Torsional levels of 2-furoic acid

Let φ be the O(terminal)–C–C–O dihedral angle of 2-furoic acid (SMILES O=C(O)c1ccco1), with the dihedral O–C–O–H near 0°. In cm⁻¹, on 2π-periodic functions,

H = −F d²/dφ² + V, F = 0.713, V = 1415 − 17 cos φ − 1480 cos 2φ + 7 cos 3φ + 75 cos 4φ.

V was fitted to MP2/def2-TZVP energies along a relaxed scan (rms error 6 cm⁻¹), and F to the inverse reduced moment of inertia; the rounded numbers define H. Let E₀ < E₁ < … be the levels whose states are even in φ. Bound the ground level E₀ and the spacings above it, and find what they prove about the shape of 2-furoic acid. All claims are about this model, not about experiment.

Bounds, including derived ones, the tabulated min U and any figure marked "at least", are rounded outwards (lower ones down, upper ones up). Percentages come from the printed numbers.

Between 0° and 180°, V peaks at 90° (2970.1). The well at 0° has V = 0.0000 and V″ = 4674.000, so its harmonic quantum is √(2·0.713·4674.000) = 81.6402 and its harmonic ground level 40.8201. The well at 180° has V = 20.0000 and V″ = 4766.000, so its harmonic quantum is √(2·0.713·4766.000) = 82.4398 and its harmonic ground level 61.2199.

For any S(φ), Barta's inequality with exp S gives E₀ ≥ min U, where U = V − 0.713(S″ + S′²). A cosine series S makes U a polynomial in cos φ, whose minimum is checked by Sturm's theorem.

S = 14 cos φ gives U ≈ 1345.1 − 7.0 cos φ − 1410.1 cos 2φ + 7.0 cos 3φ + 75.0 cos 4φ, with the minima 10.0 at 0° and 10.0 at 180°.

S = 14.1 cos φ + 10.7 cos 2φ gives a U with the minima 40.420 at 5° and 40.463 at 180°.

S = 35.76583 cos φ + 10.79172 cos 2φ − 2.41562 cos 3φ gives a U with the minima 40.77799 at 0°, 40.77797 at 9° and 40.77798 at 180°.

cosines in S | best min U found | distance to the upper bound 40.779582, relative to the zero-point energy 40.8 | time
1 | 9.9 | 76% | 70 ms
2 | 40.42 | 0.88% | 100 ms
3 | 40.7779 | 0.0041% | 200 ms
4 | 40.779562 | 4.9×10⁻⁵% | 300 ms

Excited levels need another argument. Keep cos mφ for m ≤ M. Within the omitted waves H ≥ 0.713m², and only the first 4 of them couple back, so a finite matrix bounds every level from below. That floor passes E₁ only from m ≈ √(61.17/0.713) = 9.3. The upper ends are Ritz values, and the results after this table use M = 50. Rows that would repeat the one above are left out.

M | E₀ | E₁ | time
10 | [−293, 56] | [−276, 78] | 9 ms
20 | [−75, 41] | [−44, 62] | 20 ms
30 | [40.779524, 40.779598] | [61.169900, 61.169991] | 30 ms
40 | [40.779581, 40.779582] | [61.169972, 61.169973] | 40 ms

In this table Barta's bound with 4 cosines is passed at M = 40. The lowest harmonic level, 40.8201, is too high by at least 0.040.

With E₁ in [61.169972, 61.169973], the spacing E₁ − E₀ is 20.390 to 20.391. The same truncation works in the other sector, where the bounds are subtracted before rounding. Among sin mφ, the lowest level is 81.471 to 81.472 above E₀. E₀ is about 2929.3 below the lowest peak, at 90°.

Which levels belong to the well at 180°? A Ritz vector's residual, over the certified distance to the neighbouring levels, bounds the error in any probability (Davis–Kahan), here by 2×10⁻⁸. The weights from 90° to 180°, with its symmetric images, are:

level | energy | weight
E₀ | [40.779581, 40.779582] | ≤ 0.001
E₁ | [61.169972, 61.169973] | ≥ 0.999

So E₁ is the first of these levels to lie mostly in that range, and it is below the well's rim, 2970.1. That conformer of 2-furoic acid is 20.390 to 20.391 cm⁻¹ above the ground level. Against the well at 0°, the minima alone would say 20.00, and the harmonic levels 20.40.

Gaps and ratios use the printed bounds unless stated. Intermediate decimals and uncertified values are each rounded from full precision.